Making a bootstrap see the offset charge of a Cooper-pair box with Josephson energy −3 cos φ − 3 cos 4φ

An island has H = 4(n − g)² + V in units of e²/2C, with V = −3 cos φ − 3 cos 4φ and offset charge g = 0.2. The phase has period 2π, and n = −i d/dφ counts Cooper pairs, with no cut-off. Bound the ground energy E₀.

Bounds, including those on ε and the shift, are rounded outwards (lower ones down, upper ones up). Gaps and percentages come from the printed numbers.

The charging energy is 4n² − 1.6n + 0.16. With u = exp(iφ), n − g has the same commutators as n, so squares alone can't prove more than the ground energy at g = 0. But charges are integers, which makes P = n(n − 1) nonnegative.

The bound that ignores the offset is min ε, where ε is the local energy of any exp F at g = 0. Take
  F = 0.5 cos φ + 0.04 cos 4φ
  ∂F = −0.5 sin φ − 0.16 sin 4φ
  ε = −0.5512 − cos φ + 0.5 cos 2φ − 0.32 cos 3φ − 0.44 cos 4φ + 0.32 cos 5φ + 0.0512 cos 8φ
A sum of squares proves ε ≥ −1.59, so E₀ ≥ −1.59. On the charge states −1, 0, 1, 2,
  H = [5.76, −1.5, 0, 0; −1.5, 0.16, −1.5, 0; 0, −1.5, 2.56, −1.5; 0, 0, −1.5, 12.96],
and the vector (0.23, 1, 0.46, 0.05) gives E₀ ≤ −0.868.

Level L imposes ⟨O†O⟩ ≥ 0 on products of up to L of V's exponentials, or up to L − 1 and one charge, and ⟨O†PO⟩ ≥ 0 on products of up to L − 1. The duals are checked exactly. The gap is the distance to the best upper bound, relative to the shift E₀(g) − E₀(0) ≈ 0.0627.

L | free moments | lower bound without P | with P | gap | seconds
1 | 10 | −1.858 | −1.858 | 14 | 0.02
2 | 32 | −1.017 | −0.967 | 0.24 | 0.04
3 | 56 | −1.01461 | −0.95202 | 0.0019 | 0.2
4 | 80 | −1.01460202 | −0.95189818 | 2.6×10⁻⁶ | 0.7

A trial state with |n| ≤ 30 gives E₀ ≤ −0.95189802. At g = 0, the last bound without P and a similar trial state put E₀(0) in [−1.01460202, −1.01460201], so the shift lies in [0.06270383, 0.06270400]. At level 2 the heaviest term with P is about 1.1 O†PO, with O ≈ 1 − 0.1u − 0.2u⁻¹, rounded to tenths and without any smaller terms.

kept at level 3 (selected cases) | lower bound | part of the full gain
no P | −1.01461 | 0%
only ⟨P⟩ ≥ 0 | −1.01461 | 0%
⟨O†PO⟩ with up to one exponential | −0.96422 | 80.5%
everything | −0.95202 | 100%

The last optimum without P has ⟨n⟩ = g and ⟨n(n − 1)⟩ = 0.031, so ⟨P⟩ ≥ 0 by itself doesn't exclude it.

As the offset varies:

g | E₀, from level 3 and a trial state
0.1 | [−0.997875, −0.997821]
0.3 | [−0.89072, −0.89053]
0.4 | [−0.836483, −0.836402]
0.5 | [−0.814535, −0.814467]